Quantum free energy of two quartic oscillators with a biquadratic coupling at T = 1/3

With ħ and Boltzmann's constant 1, H = (p_x² + p_y²)/2 + V on the whole plane, and V = (1/2)x² + (1/2)y² + x⁴ + y⁴ + x²y². Bound F = −T ln Z, where Z = tr e^(−H/T).

Bounds are rounded outwards (lower ones down, upper ones up), and the gaps between them come from the printed numbers, unless stated otherwise.

Take a Gaussian state centred at 0 with covariances [1/4, 0; 0, 1/4] in position and [51/50, 0; 0, 51/50] in momentum. By Wick, ⟨x⁴⟩ = 3/16, ⟨x²y²⟩ = 1/16, ⟨y⁴⟩ = 3/16, ⟨x²⟩ = 1/4 and ⟨y²⟩ = 1/4, so ⟨H⟩ = 51/50 + 3/16 + 1/16 + 3/16 + 1/8 + 1/8 = 683/400. The covariances' product has eigenvalues (n + ½)² = 51/200, 51/200, and those Bose occupations give the entropy S = Σ[(n + 1)ln(n + 1) − n ln n] ≈ 0.0627. Any state has ⟨H⟩ − TS ≥ F (Gibbs–Bogoliubov), so F ≤ 1.6866.

Oscillator states |n,m⟩ of frequencies 13/6 and 13/6 have ⟨H⟩ ≈ 0.31953n² + 0.21302nm + 0.31953m² + 1.7401n + 1.7401m + 1.6869, whose lowest values are 1.687, 3.747, 3.747, 6.019, 6.445, 6.445. By Peierls's inequality their Boltzmann factors sum to at most Z, so all those with n, m ≤ 17 together give F ≤ 1.6856.

From below, V = (7/6)x² + (7/6)y² − 2/9 + P with P = (x² − 1/3)² + (y² − 1/3)² + (xy)² ≥ 0. Dropping P lowers every level, and leaves a harmonic well with floor −2/9 and ω² = 7/3, 7/3. The floor plus Σ T ln(2 sinh(ω/2T)), about −0.2222 + 0.7603 + 0.7603, gives F ≥ 1.2984.

Golden–Thompson, tr e^(A+B) ≤ tr e^A e^B, puts F above its classical value: Z ≤ (T/2π) ∫e^(−V/T). The first factor is 0.05305, and interval arithmetic puts the integral at most 1.0935, so F ≥ 0.9490.

Jensen's inequality for paths about their centroid (Feynman–Hibbs) smears V with variance 1/(12T) = 1/4 into x⁴ + x²y² + y⁴ + (9/4)x² + (9/4)y² + 11/16. The same formula then bounds Z from below, with an integral of at least 0.05392, so F ≤ 1.9523.

Another split, picked for its gap in a larger basis, is V = (19/6)x² + (19/6)y² − 32/9 + P with P = (x² − 4/3)² + (y² − 4/3)² + (xy)². Now keep P, and let Π project on the harmonic well's states of few quanta. The levels of ΠHΠ bound F from above. Replacing P by the smaller PΠ(ΠPΠ)⁻¹ΠP (Bazley–Fox) bounds it from below, and changes only finitely many harmonic levels, so the rest sum exactly. Gaps are relative to the estimated mean energy above V's minimum, Δ ≈ 1.68.
quanta | states | F ≥ | F ≤ | gap/Δ | time
1 | 3 | 1.616 | 1.732 | 6.9% | <0.01 s
2 | 6 | 1.663 | 1.677 | 0.83% | <0.01 s
4 | 15 | 1.66766 | 1.66811 | 0.027% | <0.01 s
6 | 28 | 1.66773 | 1.66790 | 0.010% | <0.01 s
8 | 45 | 1.6677738 | 1.6677824 | 0.00051% | 0.01 s
12 | 91 | 1.6677767 | 1.6677771 | 2.4×10⁻⁵% | 0.03 s
With 15 states the first levels lie in [1.6692, 1.6696], [3.68, 3.73], [3.68, 3.73], [5.85, 5.91], [6.08, 6.15], [6.27, 6.35]. With the first split, 45 states would leave an unrounded gap of 0.026% of Δ.

These are the bounds on F over a range of temperatures, with each simple method's parameters chosen anew.
T | harmonic: F ≥ | classical: F ≥ | 91 states | Gaussian: F ≤ | Peierls: F ≤ | Hibbs: F ≤
2/3 | 1.163 | 1.124 | [1.605, 1.606] | 1.629 | 1.631 | 1.661
1/3 | 1.298 | 0.949 | [1.667, 1.668] | 1.687 | 1.686 | 1.953
1/6 | 1.305 | 0.673 | [1.669, 1.670] | 1.688 | 1.686 | 3.197
1/12 | 1.305 | 0.439 | [1.669, 1.670] | 1.688 | 1.686 | 8.641